When does the finite-range well 1 + 4r⁴ first bind in the s wave? Pointwise and averaged bounds

Take H = −∇² − g v(r) (ħ = 1, mass ½) in the continuum in three dimensions, with v(r) = 1 + 4r⁴ for r < 1 and v = 0 beyond. Bound states with ℓ = 0 appear at g = g₁, g₂, …. Write the radial function at zero energy as f, and bound g₁ by iterating from f₀ = 1. Compare the start 1 − r/2, and the case of ℓ = 1.

Bounds are rounded outwards (lower ones down, upper ones up), and Temple's parameter ρ is rounded down. Errors and gaps come from the printed numbers.

Let h = Gf be the bounded solution of −h″ − 2h′/r = v f on r ≤ 1 with h′(1) = −h(1), which joins on to the radial function 1/r outside. G has a positive kernel and eigenvalues 1/gⱼ, so g₁ lies between the extremes of f/Gf for any positive f (Collatz–Wielandt). Put fₙ₊₁ = Gfₙ.

v f₀ = 1 + 4r⁴
f₁ = 7/6 − r²/6 − 2r⁶/21
f₀/f₁ has its minimum 1/(7/6) = 6/7 ≈ 0.85714 at r = 0, and has its maximum 1/(19/21) = 21/19 ≈ 1.1053 at r = 1. Indeed f₀ − (6/7)f₁ = r²(7 + 4r⁴)/49 ≥ 0.
v f₁ = 7/6 − r²/6 + 14r⁴/3 − 16r⁶/21 − 8r¹⁰/21
f₂ = 601/504 − 7r²/36 + r⁴/120 − r⁶/9 + 2r⁸/189 + 2r¹²/819
f₁/f₂ has its minimum (7/6)/(601/504) = 588/601 ≈ 0.97837 at r = 0, and has its maximum (19/21)/(1594/1755) = 11115/11158 ≈ 0.99615 at r = 1. Indeed f₁ − (588/601)f₂ = r²(116025 − 40131r² + 66300r⁴ − 50960r⁶ − 11760r¹⁰)/4922190 ≥ 0.
v f₂ = 601/504 − 7r²/36 + 12041r⁴/2520 − 8r⁶/9 + 83r⁸/1890 − 4r¹⁰/9 + 110r¹²/2457 + 8r¹⁶/819
f₃ = 24848401/20638800 − 601r²/3024 + 7r⁴/720 − 12041r⁶/105840 + r⁸/81 − 83r¹⁰/207900 + r¹²/351 − 11r¹⁴/51597 − 4r¹⁸/140049
f₂/f₃ has its minimum (601/504)/(24848401/20638800) = 24610950/24848401 ≈ 0.99044 at r = 0, and has its maximum (1594/1755)/(49375223/53918865) = 48972462/49375223 ≈ 0.99184 at r = 1.

G is symmetric, so aᵢ₊ⱼ = ∫₀¹ r² v fᵢ fⱼ dr depends only on i + j, and each aₖ/aₖ₊₁ is a Rayleigh quotient above g₁.
a₀ = 1/3 + 4/7 = 19/21 ≈ 0.9047619
a₁ = 7/18 − 1/30 + 2/3 − 16/189 − 8/273 = 1594/1755 ≈ 0.9082621, a₀/a₁ = 11115/11158 ≈ 0.9961463
a₂ = 601/1512 − 7/180 + 12041/17640 − 8/81 + 83/20790 − 4/117 + 22/7371 + 8/15561 = 49375223/53918865 ≈ 0.9157319, a₁/a₂ = 48972462/49375223 ≈ 0.9918429
a₃ ≈ 0.9235221, a₂/a₃ ≈ 0.9915647
a₄ ≈ 0.9313972, a₃/a₄ ≈ 0.9915449

Temple's inequality needs a number ρ ≤ g₂. Here Tr G = ∫₀¹ r v dr = 7/6 ≈ 1.1667, so g₁ ≤ a₁/a₂ ≤ 0.9919 gives g₂ ≥ 1/(7/6 − 1/0.9919) ≥ 6.3. With ρ = 6.3, g₁ ≥ (ρaₖ₊₁ − aₖ)/(ρaₖ₊₂ − aₖ₊₁) if the numerator is positive, and k = 0 gives about 4.81729/4.86085. The row for fₙ gives the extremes of fₙ₋₁/fₙ, and then Temple's lower and Rayleigh's upper bound from the unrounded moments up to a₂ₙ, each pair with its relative gap.

iterate | least ratio | greatest | gap/g₁ | Temple | Rayleigh | gap/g₁
f₁ | 0.857 | 1.106 | 25% | 0.99103 | 0.99185 | 0.083%
f₂ | 0.978 | 0.9962 | 1.8% | 0.9915411 | 0.9915449 | 0.00038%
f₃ | 0.9904 | 0.99185 | 0.15% | 0.991543283 | 0.9915433031 | 2.0×10⁻⁶%

A validated node count gives 0.9915432944 < g₁ < 0.9915432945, and g₂ ≈ 13.36. Measured from the middle of that interval, the last step divided the least ratio's error by 12 and Rayleigh's by 190. Knowing g₂ ≥ 13.3 would raise Temple's bound at f₂ to 0.991543263, and cut its error from 0.00022% to 3.2×10⁻⁶%.

Starting instead from f₀ = 1 − r/2:
v f₀ = 1 − r/2 + 4r⁴ − 2r⁵
f₁ = 5/7 − r²/6 + r³/24 − 2r⁶/21 + r⁷/28
f₀/f₁ has its minimum (1/2)/(89/168) = 84/89 ≈ 0.94382 at r = 1, and has its maximum 1/(5/7) = 7/5 = 1.4 at r = 0. Indeed f₀ − (84/89)f₁ = (1 − r)²(58 + 27r + 24r² + 14r³ + 4r⁴ − 6r⁵)/178 ≥ 0.
v f₁ = 5/7 − r²/6 + r³/24 + 20r⁴/7 − 16r⁶/21 + 17r⁷/84 − 8r¹⁰/21 + r¹¹/7
f₂ = 34717/49140 − 5r²/42 + r⁴/120 − r⁵/720 − 10r⁶/147 + 2r⁸/189 − 17r⁹/7560 + 2r¹²/819 − r¹³/1274
f₁/f₂ has its minimum (89/168)/(737977/1375920) = 728910/737977 ≈ 0.98771 at r = 1, and has its maximum (5/7)/(34717/49140) = 35100/34717 ≈ 1.0110 at r = 0.
a₀ = 1/3 − 1/4 + 1/20 + 4/7 − 1/2 + 1/9 = 199/630 ≈ 0.3158730
a₁ = 600007/1891890 ≈ 0.3171469, a₀/a₁ = 597597/600007 ≈ 0.9959834
a₂ ≈ 0.31974764, a₁/a₂ ≈ 0.9918662
So a₁/a₂ gives g₁ ≤ 0.99187, an error of 0.033% instead of 0.031%, and f₁/f₂ lies between 0.9877 and 1.012, a gap of 2.5% instead of 1.8%.

For ℓ = 1, the radial function is r f, −h″ − 4h′/r = v f with h′(1) = −3h(1), and aᵢ₊ⱼ = ∫₀¹ r⁴ v fᵢ fⱼ dr. From f₀ = 1:
v f₀ = 1 + 4r⁴
f₁ = 7/18 − r²/10 − 2r⁶/27
f₀/f₁ has its minimum 1/(7/18) = 18/7 ≈ 2.5714 at r = 0, and has its maximum 1/(29/135) = 135/29 ≈ 4.6552 at r = 1. Indeed f₀ − (18/7)f₁ = r²(27 + 20r⁴)/105 ≥ 0.
v f₁ = 7/18 − r²/10 + 14r⁴/9 − 64r⁶/135 − 8r¹⁰/27
f₂ = 1117/9720 − 7r²/180 + r⁴/280 − 7r⁶/243 + 8r⁸/1485 + 2r¹²/1215
f₁/f₂ has its minimum (7/18)/(1117/9720) = 3780/1117 ≈ 3.3841 at r = 0, and has its maximum (29/135)/(1082/18711) = 20097/5410 ≈ 3.7148 at r = 1. Indeed f₁ − (3780/1117)f₂ = r²(104841 − 40095r² + 77660r⁴ − 60480r⁶ − 18480r¹⁰)/3317490 ≥ 0.
a₀ = 1/5 + 4/9 = 29/45 ≈ 0.6444444
a₁ = 7/90 − 1/70 + 14/81 − 64/1485 − 8/405 = 1082/6237 ≈ 0.1734808, a₀/a₁ = 20097/5410 ≈ 3.714787
a₂ ≈ 0.04764864, a₁/a₂ ≈ 3.640835
a₃ ≈ 0.01312368, a₂/a₃ ≈ 3.630738
a₄ ≈ 0.003616158, a₃/a₄ ≈ 3.629178
Tr G = 7/18 ≈ 0.38889 and g₁ ≤ a₁/a₂ ≤ 3.641 allow ρ = 8.75. Temple's quotient at f₂ is about 0.0671836/0.0185177, so the moments give 3.62807 ≤ g₁ ≤ 3.62918, while f₁/f₂ lies between 3.38 and 3.715. These gaps are 0.031% and 9.2% of the node count's g₁ ≈ 3.629.